The electric field gradient at O7 in uracil from energy bounds alone

Uracil, C₄H₄N₂O₂, is the planar ring NH–C(O)–NH–C(O)–CH–CH, numbered 1 to 6 in that order, with O7 on C2 and O8 on C4. The ring atoms lie on a circle in the yz plane, with z pointing from its centre to N1 and numbers increasing from +z towards +y, and outside bonds are radial. It has N1–C2 = 1.39, C2–N3 = 1.39, N3–C4 = 1.40, C4–C5 = 1.47, C5–C6 = 1.36, C6–N1 = 1.37, C2–O7 = 1.22, C4–O8 = 1.22, N–H = 1.01 and C–H = 1.09 Å. Ĥ is the Coulomb Hamiltonian of 10 π electrons (48 more are frozen) in 8 orbitals: π₁² π₂² π₃² π₄² π₅² of Hartree–Fock (RHF) in cc-pVDZ, and the 3 virtual π combinations closest to the STO-3G space. Its rounded integrals define a finite-basis problem, not the continuum one. Energies are in mEh, with totals counted from E(RHF) = −412.495 Eh. The Fock levels are π₁ −660 (25% on C2), π₂ −562 (30% on O8), π₃ −518 (25% on O7), π₄ −424 (44% on N3), π₅ −358 (44% on C5), π₆ 184 (41% on C6), π₇ 247 (48% on C2) and π₈ 386 (28% on C4). Percentages are uncertified weights of orbitals on atoms and, below, of vectors in excitations i → a of the RHF determinant (only the largest are listed).

ψ is the lowest of 1176 ¹A′ states (in Cs), and A is the electric field gradient at O7, Σq(3x² − r²)/r⁵ over all other charges q, about that nucleus (in a.u.). Operators are projected on these states. Enclose ⟨A⟩ in ψ from the concavity of the lowest energy of Ĥ + λA, using a sharp floor under the second level and these trial states, found anew at each λ in fixed orbitals: configuration interaction truncated by excitation rank. Bounds are rounded outwards. Widths are taken from the printed bounds; other table entries, intermediate steps and diagnostics use unrounded values.

As exceptions, the worked example's bounds on ⟨A⟩, its δ, each λ* and ratios quoted in the text come from the printed numbers. The Ritz bound U is rounded up, and Temple's L down.

Shell by shell, RHF gives 5.3860 (nuclei and frozen electrons) − 2×0.3294 (π₁) − 2×0.1879 (π₂) − 2×0.7867 (π₃) − 2×0.8571 (π₄) − 2×0.2525 (π₅) ≈ 0.559. A's spectrum lies between A₋ = −2.35 and A₊ = 5.48. With ψ as a trial state, the lowest ¹A′ level of Ĥ + λ(A − 0.6) obeys E₀(λ) ≤ E₀(0) + λ(⟨A⟩ − 0.6). So ⟨A⟩ is enclosed by a Ritz bound U ≥ E₀(0) and Temple's L = E − σ²/(β − E) ≤ E₀(±λ), where E and σ are a trial state's mean energy and spread. β is the second level (at λ = 0, 78% π₅ → π₆) rounded down, and is proved by an untimed Cholesky factorization after lifting the lowest state. λ is in mEh per a.u.

CISDT (466 functions) has U = −63.0. At λ = 50, L = −86.09 − 57.810²/(220 + 86.09) ≈ −97.1, so ⟨A⟩ ≥ 0.6 + (−97.1 + 63.0)/50 ≈ −0.1. At λ = −50, L = −96.67 − 70.686²/(205 + 96.67) ≈ −113.3, so ⟨A⟩ ≤ 0.6 + (−63.0 + 113.3)/50 ≈ 1.7.
λ | E | σ | β | L | ⟨A⟩
−200 | −443.6 | 60.4 | −185 | −457.8 | ≤ 2.6
−100 | −176.6 | 57.3 | 113 | −188.0 | ≤ 1.9
−50 | −96.7 | 70.7 | 205 | −113.3 | ≤ 1.7
−20 | −70.1 | 71.9 | 240 | −86.9 | ≤ 1.8
−10 | −65.4 | 70.9 | 247 | −81.6 | ≤ 2.5
0 | −63.0 | 69.2 | 251 | −78.3 | –
10 | −62.9 | 67.0 | 252 | −77.2 | ≥ −0.9
20 | −65.2 | 64.4 | 249 | −78.5 | ≥ −0.2
50 | −86.1 | 57.8 | 220 | −97.1 | ≥ −0.1
100 | −160.2 | 63.4 | 124 | −174.4 | ≥ −0.6
200 | −386.2 | 105 | −128 | −428.9 | ≥ −1.3

Summed over excited states, the uncertified curvature −E₀″(0) is χ = 2×0.717²/374 (69% π₅ → π₇) + 2×1.42²/401 (76% π₄ → π₇) + 2×0.826²/513 (23% π₃ → π₇) + 2×0.796²/536 (53% π₂ → π₇) + … ≈ 0.0230. If the uncertainty δ = U − L(0) = 15.3 and χ stayed constant, ±λ would give a width of 2δ/λ + χλ, which is least, 1.7, at λ* = √(30.6/0.0230) ≈ 36. Of the actual 1.8, rounding aside, about 67% comes from curvature, 27% from the errors of L and the rest from the error of U.

For each trial space, trying round λ in a range set by λ*, the excitation gap and A's spread, and with the width in units of 0.184, the distance from RHF's 0.559 to the uncertified true 0.743:
trial | dimension | ms each | δ | λ* | best λ tried | lower | upper | width
RHF | 1 | <0.1 | 250 | 150 | ±50 | A₋ | A₊ | 43
CISD | 136 | 1 | 17 | 38 | ±50 | −0.4 | 1.9 | 12
CISDT | 466 | 10 | 15 | 36 | ±50 | −0.1 | 1.7 | 9.8
CISDTQ | 901 | 75 | 0.33 | 5.4 | ±5 | 0.62 | 0.87 | 1.4
CISDTQ5 | 1126 | 170 | 0.23 | 4.5 | ±5 | 0.64 | 0.85 | 1.1

From CISDT to CISDTQ5, δ shrinks 65-fold and the width 8.6-fold. The RHF value, 0.559, is first excluded by CISDTQ, and CISDTQ5 proves that correlation in this space raises ⟨A⟩ by 0.08 to 0.30 a.u. ⟨A⟩ is positive, as CISDTQ is the first to prove. Of the uncertified shift, 0.184, changes of occupation (chiefly π₃ −0.028, π₅ −0.052, π₆ +0.067, π₇ +0.045 and π₈ +0.035) supply 0.005. The other 0.179 is off-diagonal, A_pq times the density matrix, with its largest terms from π₃–π₇ (2×0.975×0.0217 ≈ 0.042), π₂–π₇ (2×0.482×0.0352 ≈ 0.034) and π₁–π₇ (2×0.640×0.0207 ≈ 0.026).